Weighted clusters for the transverse-field Ising ferromagnet on a partly bond-decorated hexagonal close-packed lattice, J = (−0.5, −1), h = 2

Spins 1/2 with Pauli matrices X, Y, Z sit on the infinite hexagonal close-packed lattice with an extra site on each bond of one kind. Its 3D cell has eight sites (A1, A2, B1 to B6), and B1(0,−1,0) is B1 shifted by (0,−1,0) cells. Each cell's 18 bonds form two symmetry classes:
class 1, J₁ = −0.5: A1–B1, A1–B1(0,−1,0), A1–B3, A1–B3(1,0,0), A1–B5, A1–B5(1,1,0), A2–B2, A2–B2(1,1,0), A2–B4, A2–B4(0,−1,0), A2–B6, A2–B6(1,0,0) (making sheets)
class 2, J₂ = −1: A1–A2, A1–A2(−1,0,0), A1–A2(0,1,0), A1–A2(0,0,−1), A1–A2(−1,0,−1), A1–A2(0,1,−1) (original bonds, making a connected net)
H = Σ J ZᵢZⱼ − h Σ Xᵢ counts each bond once, with h = 2. Bound the ground-state energy per site, e.

Bounds are rounded outwards (lower ones down, upper ones up). Gaps and percentages come from the printed numbers.

Let z₁, z₂ be the means of ⟨ZZ⟩ over each class and x(A), x(B) those of ⟨X⟩ over each letter's sites. Then e = −0.75 z₁ − 0.75 z₂ − 0.5 x(A) − 1.5 x(B). A site's X term anticommutes with its half of its bonds, of norm 4.5 at an A site and 0.5 at a B site. Their squares add, so e ≥ −(1/4)√(2² + 4.5²) − (3/4)√(2² + 0.5²) ≥ −2.7773.

Any state bounds e from above. These repeat a unit along the given cell vectors, perhaps with commuting or disjoint gates on top, so that interval arithmetic can evaluate them on the infinite lattice.
optimized unit | repeated by | e ≤
eight unentangled spins | (1,0,0) (0,1,0) (0,0,1) | −2.4951
eight spins with 18 commuting gates exp(−iθSᶻSᶻ), one a bond, in local axes | (1,0,0) (0,1,0) (0,0,1) | −2.4965
one 16-site cluster | (1,2,0) (1,1,−1) (1,0,0) | −2.4958
one 16-site cluster joined by one 4-site gate | (1,2,0) (1,1,−1) (1,0,0) | −2.4959

For Anderson's cluster bound, spread one cell's total couplings, −6 for z₁, −6 for z₂, −4 for x(A) and −12 for x(B), over the matching terms in a cluster, to make an operator W. Averaged over its symmetry copies, ⟨W⟩ = 8e in the ground state, so e ≥ λ/8 for its lowest eigenvalue λ. The weights can be tuned, and other terms added with weights that cancel over equivalent places, since neither changes that average. These are five of 43 clusters tried with tuned weights, each the best trade-off of bound and simplicity in its size range:
I, B1 with its two neighbours and two further sites: B1, A1, A1(0,1,0), A2(0,1,0), A2(0,1,−1)
II, a class-2 square with three of its 38 neighbours: A1, A2, A1(1,0,0), A2(0,0,−1), A1(0,−1,0), B1(0,−1,0), B5(1,0,0)
III, a class-1 hexagon with two of its 26 neighbours: A1, B3, A1(−1,0,0), B1(−1,−1,0), A1(−1,−1,0), B5, A2(−1,0,0), A2(−1,0,−1)
IV, a class-1 hexagon with four of its 24 neighbours and one further site: A1, B1, A1(0,1,0), B5(0,1,0), A1(−1,0,0), B3, A2(0,1,0), A2(0,1,−1), A1(1,1,0), B5, B3(0,1,0)
V, B1 with its two neighbours and ten further sites: B1, A1, A1(0,1,0), A2(0,1,0), A2(0,1,−1), A1(1,1,0), B3(1,1,0), B5(1,1,0), B3, B5(0,1,0), A1(−1,0,0), B3(1,0,0), B5(1,2,0)

The table has certified lower bounds on e, with the number of free weights in brackets. The gap is from a row's best bound to the best trial state's energy, relative to that energy's magnitude, 2.4965.
cluster | sites | bonds by class | equal weights | tuned weights | added pair terms | added three-site terms | gap | seconds
I | 5 | 2+4 | −2.5086 | −2.5074 (1) | none free | none free | 0.44% | <0.1
II | 7 | 4+6 | −2.5031 | −2.5023 (4) | −2.5018 (11) | −2.5018 (41) | 0.21% | 0.3
III | 8 | 6+6 | −2.5020 | −2.5017 (1) | none free | none free | 0.21% | 0.2
IV | 11 | 8+6 | −2.5360 | −2.5001 (9) | −2.4997 (32) | −2.4996 (101) | 0.12% | 28
V | 13 | 12+6 | −2.5416 | −2.4993 (12) | −2.4991 (63) | not run | 0.10% | 17
On V, tuned weights close 94% of the gap from −2.5416 and added pair terms 0.44%.

Number the sites of II from 1 to 7. Each row's terms share its weight evenly.
for | terms | equal weight | mean in a ground state of that W | tuned weight
z₁ | 1–6, 3–7 | −3 | 0.417 | −2.5
z₁ | 5–6, 5–7 | −3 | 0.418 | −3.5
z₂ | 1–2, 1–4, 2–3, 3–4 | −4 | 0.898 | −2.3
z₂ | 2–5, 4–5 | −2 | 0.911 | −3.7
x(A) | 1, 3 | −1.6 | 0.347 | −0.9
x(A) | 2, 4 | −1.6 | 0.299 | −1.7
x(A) | 5 | −0.8 | 0.300 | −1.4
x(B) | 6, 7 | −12 | 0.903 | −12
Equal weights let x(A) be 0.299 on site 2 but 0.347 on the equivalent site 1. Tuning gives these two terms the weights −0.85 and −0.45, and both means become 0.316 in a mixture of the tuned W's lowest states. With these rounded weights, interval Cholesky factorization proves W ≥ −20.0183, so e ≥ −2.5023.

The best lower bound is the table's entry for V with added pair terms, whose certificate isn't printed. So −2.4991 ≤ e ≤ −2.4965. Quantum Monte Carlo on 1152 sites at temperature 1/10 gives an uncertified −2.4976 ± 0.0006.
uncertified mean | optimum of cluster V | best trial state | difference × coefficient in e
z₁ | 0.4175 | 0.4182 | −0.0005
z₂ | 0.9131 | 0.9216 | −0.0064
x(A) | 0.2945 | 0.2784 | 0.0081
x(B) | 0.9025 | 0.9017 | 0.0012
The last column adds up to 0.0024, which differs from cluster V's gap of 0.0026 owing to rounding.

Retuning cluster IV, without added terms, at other values of h gives these bounds, beside its uncertified means:
h | e ≥ | z₁ | z₂ | x(A) | x(B)
0.5 | −1.5922 | 0.89 | 1.00 | 0.06 | 0.45
1 | −1.8266 | 0.70 | 0.98 | 0.13 | 0.71
1.5 | −2.1408 | 0.54 | 0.96 | 0.21 | 0.84
2.5 | −2.8899 | 0.33 | 0.84 | 0.41 | 0.94
3 | −3.3043 | 0.26 | 0.74 | 0.53 | 0.96
4 | −4.1963 | 0.16 | 0.50 | 0.76 | 0.98
Used as a trial state at another h, the original ground state has energy e + (−0.25 x(A) − 0.75 x(B))(h − 2), which can't be below that row's bound. Since e ≤ −2.4965, h = 2.5 gives 0.25 x(A) + 0.75 x(B) ≤ (−2.8899 + 2.4965)/(−0.5) ≤ 0.787 and h = 1.5 gives 0.25 x(A) + 0.75 x(B) ≥ (−2.1408 + 2.4965)/0.5 ≥ 0.711.